A one-dimensional cluster ABC with contact forces

The real line holds one particle A of mass 5, one particle B of mass 4 and one particle C of mass 4. H = Σpᵢ²/2mᵢ + Σgᵢⱼδ(xᵢ − xⱼ) over three pairs (ħ = 1), where g(AB) = −1, g(AC) = −2 and g(BC) = 1. Is ABC stable, and where is the bottom E of its spectrum?

Decimal bounds, including those on the margin of stability, are rounded outwards (lower ones down, upper ones up). Percentages come from the printed bounds.

A pair of reduced mass μ has the cusp exp(−κ|x|), with κ = −μg: κ(AB) = 1 × 20/9 = 20/9, κ(AC) = 2 × 20/9 = 40/9 and κ(BC) = −1 × 2 = −2. So AB is bound at −½ × 20/9 × 1 = −10/9 and AC is bound at −½ × 40/9 × 2 = −40/9.

Hall–Post: the internal kinetic energy is the sum of the pairs' relative ones with weights (mᵢ + mⱼ)/13, and each weight divides that pair's energy. Dropping the BC repulsion leaves E ≥ −(10/9)/(9/13) − (40/9)/(9/13) = −650/81 ≥ −8.0247.

Barta: E is at least the least Hψ/ψ of any positive ψ. The product ψ of the three cusps cancels every δ, and decays in each gap at the rate a = Σκ of the pairs spanning it. With vᵢ = −∂ᵢ ln ψ/mᵢ, the three orderings up to reflection have
ordering | a | v | Hψ/ψ = −Σ½mv² | probability
ABC | 20/3, 22/9 | −4/3, 19/18, 11/18 | −40/9 − 361/162 − 121/162 = −601/81 | 1/42
ACB | 20/3, 2/9 | −4/3, 29/18, 1/18 | −40/9 − 841/162 − 1/162 = −781/81 | 11/42
BAC | 2/9, 22/9 | −1/18, −4/9, 11/18 | −1/162 − 40/81 − 121/162 = −101/81 | 5/7
The least value, in ACB, proves E ≥ −781/81 ≥ −9.6420. The probabilities go as 1/Πa, and averaging gives E ≤ −97/27 ≤ −3.5925.

The v need not be a gradient. Squaring ∂ᵢ + mᵢvᵢ proves E ≥ −max Σ½mv² whenever the separation speeds of two neighbours, before and after their exchange, add up to at least −2g: 2 for AB, 4 for AC and −2 for BC. The optimum rounds to this, with v reversed and negated in mirror images.
ordering | v | Σ½mv²
ABC | −0.99, 1.09, 0.16 | 4.87765
ACB | −0.96, 1.13, 0.06 | 4.865
BAC | −0.53, −0.61, 1.3 | 4.87205
In ACB, for instance, AC has 2.09 + 1.91 = 4 with CAB and CB has −1.07 − 0.93 = −2 with ABC. Hence E ≥ −4.87765.

For an upper bound, let the rate in a gap depend freely on the two groups that it separates: a = 5 for A–BC, 0.39 for B–AC and 4.3 for C–AB.
ordering | probability | v | Σ½mv² | contacts Σga
ABC | 0.0402 | −1, 0.175, 1.075 | 4.873 | −5 + 4.3 = −0.7
ACB | 0.4438 | −1, 1.1525, 0.0975 | 5.176 | −10 + 0.39 = −9.61
BAC | 0.5160 | −0.0975, −0.782, 1.075 | 3.859 | −0.39 − 8.6 = −8.99
The unrounded entries give E ≤ −4.4474, and sums of 3, 8 and 24 such functions give −4.5015, −4.5492 and −4.5575 (0.66 s).

Against E ≤ −4.5575, relative gaps are 76% for Hall–Post, 112% for Barta and 6.9% for the unrounded v, whose bound is −4.8700 (8 ms). Dropping the BC repulsion lowers that to −5.759. Uncertified, the optimum's multipliers (and the trial state) give probability 0.398 (0.490) to BAC, 0.431 (0.428) to ACB and 0.171 (0.082) to ABC, while ⟨δ⟩ is 1.70 (0.95) for AB, 4.13 (4.34) for AC and 0.21 (0.52) for BC.

Thresholds are −40/9 for B + AC, −10/9 for C + AB and 0 for A + BC. So ABC is stable, by at least 0.1130 and at most 0.4256, against B + AC.